A sum of squares for a Heisenberg magnet on two fused pentagons

Site i has spin sᵢ and spin vector Sᵢ (ħ = 1). Enclose the lowest eigenvalue E₀ of
  (a) H = S₁·S₂ + S₁·S₅ + S₁·S₈ + S₂·S₃ + S₃·S₄ + S₄·S₅ + S₅·S₆ + S₆·S₇ + S₇·S₈, with all spins 1/2
  (b) H = S₁·S₂ + 5S₁·S₅ + S₁·S₈ + 3S₂·S₃ + S₃·S₄ + 3S₄·S₅ + 3S₅·S₆ + S₆·S₇ + 3S₇·S₈, with all spins 1/2

Bounds are rounded outwards (lower ones down, upper ones up). Percentages come from the rounded numbers as printed.

(a) The aim is to write the energy as a constant plus squares A†A, whose means cannot be negative. Write [i j] for 4Sᵢ·Sⱼ. For spins ½, [i j]² = 3 − 2[i j] and [i j][j k] + [j k][i j] = 2[i k]. H is unchanged by the site permutations (1 5)(2 4)(6 8) and (2 8)(3 7)(4 6). Average the ground state over the group that these generate, and write ≃ between operators that then have equal means. Let K = 4H ≃ 4[1 2] + [1 5] + 4[2 3], and take
  A₁ = 1 − 2[1 6] − 3[1 7] − [5 7]
    A₁² = 43 − 12[1 6] − 24[1 7] − 4[5 7] + 12[6 7] + 4[1 6][5 7] + 6[1 5] ≃ 43 − 12[1 4] − 28[1 3] + 12[2 3] + 4[1 3][2 5] + 6[1 5]
  A₂ = 4 + [5 6] − [5 8] + [6 7] − [6 8]
    A₂² = 28 + 8[5 6] − 12[5 8] + 6[6 7] − 12[6 8] + 2[5 7] − 2[5 8][6 7] − 2[7 8] ≃ 28 + 8[1 2] − 12[1 4] + 4[2 3] − 12[2 4] + 2[1 3] − 2[1 4][2 3]
  A₃ = 10 + 3[1 2] + 2[1 5] + [1 6] + 2[1 8]
    A₃² = 154 + 42[1 2] + 32[1 5] + 18[1 6] + 32[1 8] + 12[2 5] + 6[2 6] + 12[2 8] + 4[5 6] + 8[5 8] + 4[6 8] ≃ 154 + 78[1 2] + 32[1 5] + 38[1 4] + 6[2 6] + 12[2 8] + 4[2 4]
  A₄ = 11 − [1 7] + [5 7] + 2[5 8] + 4[6 7] + 5[6 8] + 4[7 8]
    A₄² = 310 − 24[1 7] + 36[5 7] + 44[5 8] + 96[6 7] + 92[6 8] + 100[7 8] − 2[1 5] − 4[1 7][5 8] − 8[1 6] − 10[1 7][6 8] − 8[1 8] + 28[5 6] + 10[5 7][6 8] + 16[5 8][6 7] ≃ 310 + 12[1 3] + 36[1 4] + 196[2 3] + 92[2 4] − 2[1 5] − 4[1 3][2 5] + 20[1 2] + 16[1 4][2 3]
Let W = A₁² + 8A₂² + 2A₃² + A₄², and compare it with the energy term by term:
operator | coefficient in W | in 60K
[1 2] | 8·8 + 2·78 + 20 = 240 | 240
[1 5] | 6 + 2·32 − 2 = 68 | 60
[2 3] | 12 + 8·4 + 196 = 240 | 240
[1 4] | −12 + 8·(−12) + 2·38 + 36 = 4 | 0
[1 3] | −28 + 8·2 + 12 = 0 | 0
[1 3][2 5] | 4 − 4 = 0 | 0
[2 4] | 8·(−12) + 2·4 + 92 = 4 | 0
[1 4][2 3] | 8·(−2) + 16 = 0 | 0
[2 6] | 2·6 = 12 | 0
[2 8] | 2·12 = 24 | 0
1 | 43 + 8·28 + 2·154 + 310 = 885 | 0
So 60K ≃ W − 885 − 8[1 5] − 4[1 4] − 4[2 4] − 12[2 6] − 24[2 8]. As ⟨W⟩ ≥ 0 and each bracket is −3 or 1, 4E₀ ≥ (−885 − 8 − 4 − 4 − 12 − 24)/60 = −937/60 ≥ −15.6167.

For an upper bound, take −2a + 2b + c + d, where a = (1,2)(3,4)(5,6)(7,8), b = (1,8)(2,3)(4,5)(6,7), c = (1,2)(3,6)(4,5)(7,8), d = (1,8)(2,7)(3,4)(5,6) are products of singlets (↑↓ − ↓↑)/√2. Between two of them, Sᵢ·Sⱼ is −3/4 or 3/4 times the overlap if their bonds link i to j in an odd or even number of steps, and otherwise 0. So
  ⟨a|H|a⟩ = (3/4)(−1 − 1 − 1 − 1) = −3
  ⟨a|b⟩ = −1/8, ⟨a|H|b⟩ = (−3/32)(−1 + 1 − 1 − 1 − 1 − 1 − 1 − 1 − 1) = 21/32
  ⟨a|c⟩ = −1/2, ⟨a|H|c⟩ = (−3/8)(−1 − 1 − 1 − 1 − 1) = 15/8
  ⟨a|d⟩ = −1/2, ⟨a|H|d⟩ = (−3/8)(−1 − 1 − 1 − 1 − 1) = 15/8
  ⟨b|H|b⟩ = (3/4)(−1 − 1 − 1 − 1) = −3
  ⟨b|c⟩ = 1/4, ⟨b|H|c⟩ = (3/16)(−1 − 1 − 1 − 1 − 1 − 1) = −9/8
  ⟨b|d⟩ = 1/4, ⟨b|H|d⟩ = (3/16)(−1 − 1 − 1 − 1 − 1 − 1) = −9/8
  ⟨c|H|c⟩ = (3/4)(−1 − 1 − 1) = −9/4
  ⟨c|d⟩ = 1/4, ⟨c|H|d⟩ = (3/16)(−1 − 1 − 1 − 1 − 1 − 1) = −9/8
  ⟨d|H|d⟩ = (3/4)(−1 − 1 − 1) = −9/4
and ⟨H⟩ = [4·(−3) − 8·(21/32) − 4·(15/8) − 4·(15/8) + 4·(−3) + 4·(−9/8) + 4·(−9/8) − 9/4 + 2·(−9/8) − 9/4]/[4 − 8·(−1/8) − 4·(−1/2) − 4·(−1/2) + 4 + 4·(1/4) + 4·(1/4) + 1 + 2·(1/4) + 1] = −24/7 ≤ −3.4285.

Hence −3.9042 ≤ E₀ ≤ −3.4285, a gap of 14% of the trial energy's depth below the spectrum's mean (at 0). Numerically (uncertified) E₀ ≈ −3.5483, so the lower bound has 75% of the slack.

(b) H is unchanged by the site permutation (2 8)(3 7)(4 6). Average the ground state over the group that this generates, and write ≃ between operators that then have equal means. Let K = 4H ≃ 2[1 2] + 5[1 5] + 6[2 3] + 2[3 4] + 6[4 5], and take
  A₁ = [1 3] + [1 4] + 2[2 4] + [3 4]
    A₁² = 21 + 4[1 3][2 4] + 4[1 2] − 8[2 4] + 4[2 3]
  A₂ = 7 + 2[1 5] + [4 5] + [5 6]
    A₂² = 67 + 20[1 5] + 12[4 5] + 12[5 6] + 4[1 4] + 4[1 6] + 2[4 6] ≃ 67 + 20[1 5] + 24[4 5] + 8[1 4] + 2[4 6]
  A₃ = 9 + [1 2] + 3[2 3] + [3 4]
    A₃² = 114 + 16[1 2] + 36[2 3] + 16[3 4] + 6[1 3] + 2[1 2][3 4] + 6[2 4]
  A₄ = 4[1 2] + 5[1 3] − 2[2 4] − 2[3 4]
    A₄² = 147 − 32[1 2] + 48[2 3] − 36[1 4] − 16[1 2][3 4] − 50[1 3] − 20[1 3][2 4] − 8[2 4] − 8[3 4]
Let W = 5A₁² + 15A₂² + 8A₃² + A₄²:
operator | in W | in 60K
[1 2] | 5·4 + 8·16 − 32 = 116 | 120
[1 5] | 15·20 = 300 | 300
[2 3] | 5·4 + 8·36 + 48 = 356 | 360
[3 4] | 8·16 − 8 = 120 | 120
[4 5] | 15·24 = 360 | 360
[1 3][2 4] | 5·4 − 20 = 0 | 0
[2 4] | 5·(−8) + 8·6 − 8 = 0 | 0
[1 4] | 15·8 − 36 = 84 | 0
[4 6] | 15·2 = 30 | 0
[1 3] | 8·6 − 50 = −2 | 0
[1 2][3 4] | 8·2 − 16 = 0 | 0
1 | 5·21 + 15·67 + 8·114 + 147 = 2169 | 0
So 60K ≃ W − 2169 + 4[1 2] + 4[2 3] − 84[1 4] − 30[4 6] + 2[1 3]. Thus 4E₀ ≥ (−2169 − 12 − 12 − 84 − 30 − 6)/60 = −38.55.

For an upper bound, take the state with
  S₅ and S₁ + S₄ + S₆ (spin 3/2) coupled to spin 1 up, with scalar product −5/4 and ⟨S₁ᶻ⟩ = ⟨S₄ᶻ⟩ = ⟨S₆ᶻ⟩ = 5/12, ⟨S₅ᶻ⟩ = −1/4
  the singlets S₂·S₃ = S₇·S₈ = −3/4
In a group of sites at its largest spin p, Sᵢ acts as sᵢ/p times the group's spin, and an inner bond gives sᵢsⱼ. The moments follow from a rule: if spins p and q are coupled to total spin S with Sᶻ = S, the first has the mean z component [S(S+1) + p(p+1) − q(q+1)]/(2S + 2). A bond between separate factors of the state gives ⟨Sᵢᶻ⟩⟨Sⱼᶻ⟩. This gives ⟨H⟩ = 5·(−5/12) + 3·(−3/4) + 3·(−5/12) + 3·(−5/12) + 3·(−3/4) = −109/12 ≤ −9.0833.

Hence −9.6375 ≤ E₀ ≤ −9.0833, a gap of 6.1% of the trial energy's depth below the spectrum's mean (at 0). Numerically E₀ ≈ −9.3397, so the lower bound has 54% of the slack.